A one-dimensional cluster ABCD with contact forces

The real line holds one particle A of mass 1, one particle B of mass 1, one particle C of mass 5 and one particle D of mass 1. H = Σpᵢ²/2mᵢ + Σgᵢⱼδ(xᵢ − xⱼ) over six pairs (ħ = 1), where g(AB) = −2, g(AC) = −1, g(AD) = −1, g(BC) = −1, g(BD) = −3 and g(CD) = −1. Is ABCD stable, and where is the bottom E of its spectrum?

Decimal bounds, including those on the margin of stability, are rounded outwards (lower ones down, upper ones up). Percentages come from the printed bounds.

A pair of reduced mass μ has the cusp exp(−κ|x|), with κ = −μg: κ(AB) = 2 × 1/2 = 1, κ(AC) = 1 × 5/6 = 5/6, κ(AD) = 1 × 1/2 = 1/2, κ(BC) = 1 × 5/6 = 5/6, κ(BD) = 3 × 1/2 = 3/2 and κ(CD) = 1 × 5/6 = 5/6. So AB is bound at −½ × 1 × 2 = −1, AC is bound at −½ × 5/6 × 1 = −5/12, AD is bound at −½ × 1/2 × 1 = −1/4, BC is bound at −½ × 5/6 × 1 = −5/12, BD is bound at −½ × 3/2 × 3 = −9/4 and CD is bound at −½ × 5/6 × 1 = −5/12.

Hall–Post: the internal kinetic energy is the sum of the pairs' relative ones with weights (mᵢ + mⱼ)/8, and each weight divides that pair's energy. That gives E ≥ −1/(1/4) − (5/12)/(3/4) − (1/4)/(1/4) − (5/12)/(3/4) − (9/4)/(1/4) − (5/12)/(3/4) = −47/3 ≥ −15.6667.

Barta: E is at least the least Hψ/ψ of any positive ψ. The product ψ of the six cusps cancels every δ, and decays in each gap at the rate a = Σκ of the pairs spanning it. With vᵢ = −∂ᵢ ln ψ/mᵢ, the twelve orderings up to reflection have
ordering | a | v | Hψ/ψ = −Σ½mv² | probability
ABCD | 7/3, 11/3, 17/6 | −7/3, −4/3, 1/6, 17/6 | −277/36 | 0.0913
ABDC | 7/3, 11/3, 5/2 | −7/3, −4/3, 7/6, 1/2 | −59/12 | 0.1035
ACBD | 7/3, 19/6, 17/6 | −7/3, −1/6, 1/3, 17/6 | −247/36 | 0.1057
ACDB | 7/3, 19/6, 10/3 | −7/3, −1/6, −1/6, 10/3 | −301/36 | 0.0899
ADBC | 7/3, 25/6, 5/2 | −7/3, −11/6, 5/3, 1/2 | −77/12 | 0.0911
ADCB | 7/3, 25/6, 10/3 | −7/3, −11/6, 1/6, 10/3 | −361/36 | 0.0683
BACD | 10/3, 11/3, 17/6 | −10/3, −1/3, 1/6, 17/6 | −349/36 | 0.0639
BADC | 10/3, 11/3, 5/2 | −10/3, −1/3, 7/6, 1/2 | −83/12 | 0.0724
BCAD | 10/3, 25/6, 17/6 | −10/3, −1/6, 4/3, 17/6 | −379/36 | 0.0563
BDAC | 10/3, 19/6, 5/2 | −10/3, 1/6, 2/3, 1/2 | −77/12 | 0.0839
CABD | 5/2, 19/6, 17/6 | −1/2, −2/3, 1/3, 17/6 | −59/12 | 0.0987
CBAD | 5/2, 25/6, 17/6 | −1/2, −5/3, 4/3, 17/6 | −83/12 | 0.0750
The least value, in BCAD, proves E ≥ −379/36 ≥ −10.5278. The probabilities go as 1/Πa, and averaging with their unrounded values gives E ≤ −7.2129.

The v need not be a gradient. Squaring ∂ᵢ + mᵢvᵢ proves E ≥ −max Σ½mv² whenever the separation speeds of two neighbours, before and after their exchange, add up to at least −2g: 4 for AB, 2 for AC, 2 for AD, 2 for BC, 6 for BD and 2 for CD. The optimum rounds to this, with v reversed and negated in mirror images.
ordering | v | Σ½mv²
ABCD | −2.58, −1.18, 0.24, 2.56 | 7.4452
ABDC | −2.89, −1.72, 1.03, 0.71 | 7.44595
ACBD | −2.17, −0.25, 0.33, 3.11 | 7.4012
ACDB | −2.04, −0.24, 0, 3.22 | 7.409
ADBC | −2.6, −2.05, 1.2, 0.69 | 7.3915
ADCB | −2.21, −1.55, 0.21, 2.72 | 7.45275
BACD | −3.01, −0.41, 0.22, 2.32 | 7.4263
BADC | −3.43, −0.6, 0.75, 0.65 | 7.39995
BCAD | −2.64, −0.2, 1.17, 2.51 | 7.4193
BDAC | −3.53, −0.2, 0.45, 0.65 | 7.40795
CABD | −0.7, −0.62, 0.73, 3.4 | 7.46365
CBAD | −0.68, −1.12, 1.53, 2.98 | 7.39385
In ACBD, for instance, AC has 1.92 + 0.08 = 2 with CABD, CB has 0.58 + 1.42 = 2 with ABCD and BD has 2.78 + 3.22 = 6 with ACDB. Hence E ≥ −7.46365.

For an upper bound, let the rate in a gap depend freely on the two groups that it separates: a = 2.4 for A–BCD, 3.2 for B–ACD, 3 for C–ABD, 2.9 for D–ABC, 3.8 for AB–CD, 3.4 for AC–BD and 4.2 for AD–BC.
ordering | probability, rounded to sum to 1 | v | Σ½mv² | contacts Σga
ABCD | 0.0964 | −2.4, −1.4, 0.18, 2.9 | 8.146 | −4.8 − 3.8 − 2.9 = −11.5
ABDC | 0.0932 | −2.4, −1.4, 0.8, 0.6 | 5.080 | −4.8 − 11.4 − 3 = −19.2
ACBD | 0.1077 | −2.4, −0.2, 0.5, 2.9 | 7.310 | −2.4 − 3.4 − 8.7 = −14.5
ACDB | 0.0976 | −2.4, −0.2, 0.2, 3.2 | 8.120 | −2.4 − 3.4 − 9.6 = −15.4
ADBC | 0.0843 | −2.4, −1.8, 1.2, 0.6 | 6.120 | −2.4 − 12.6 − 3 = −18
ADCB | 0.0791 | −2.4, −1.8, 0.2, 3.2 | 9.720 | −2.4 − 4.2 − 3.2 = −9.8
BACD | 0.0723 | −3.2, −0.6, 0.18, 2.9 | 9.586 | −6.4 − 3.8 − 2.9 = −13.1
BADC | 0.0699 | −3.2, −0.6, 0.8, 0.6 | 6.520 | −6.4 − 3.8 − 3 = −13.2
BCAD | 0.0654 | −3.2, −0.2, 1.3, 2.9 | 10.27 | −3.2 − 4.2 − 2.9 = −10.3
BDAC | 0.0781 | −3.2, −0.2, 0.4, 0.6 | 6.120 | −9.6 − 3.4 − 3 = −16
CABD | 0.0862 | −0.6, −0.4, 0.5, 2.9 | 5.310 | −3 − 6.8 − 8.7 = −18.5
CBAD | 0.0698 | −0.6, −1.2, 1.3, 2.9 | 6.670 | −3 − 8.4 − 2.9 = −14.3
The unrounded entries give E ≤ −7.2964, and sums of 3, 8 and 24 such functions give −7.3123, −7.3359 and −7.3546 (1.0 s).

Against E ≤ −7.3546, relative gaps are 113% for Hall–Post, 43% for Barta and 0.92% for the unrounded v, whose bound is −7.4220 (20 ms). Uncertified, the optimum's multipliers (and the trial state) give probability 0.113 (0.111) to ACBD, 0.109 (0.103) to ACDB and 0.103 (0.100) to ABCD, the trial state's three likeliest orderings, while ⟨δ⟩ is 1.54 (1.51) for AB, 1.54 (1.54) for AC, 1.30 (1.30) for AD, 1.72 (1.69) for BC, 1.86 (1.84) for BD and 1.64 (1.64) for CD.

The same bound on the fragments gives thresholds of at least −4.3004 for C + ABD, at least −3.9075 for A + BCD, −8/3 for AC + BD, at least −2.4624 for D + ABC, at least −1.4497 for B + ACD, −17/12 for AB + CD and −2/3 for AD + BC. So ABCD is stable, by at least 3.0542, or about 42% of |E|.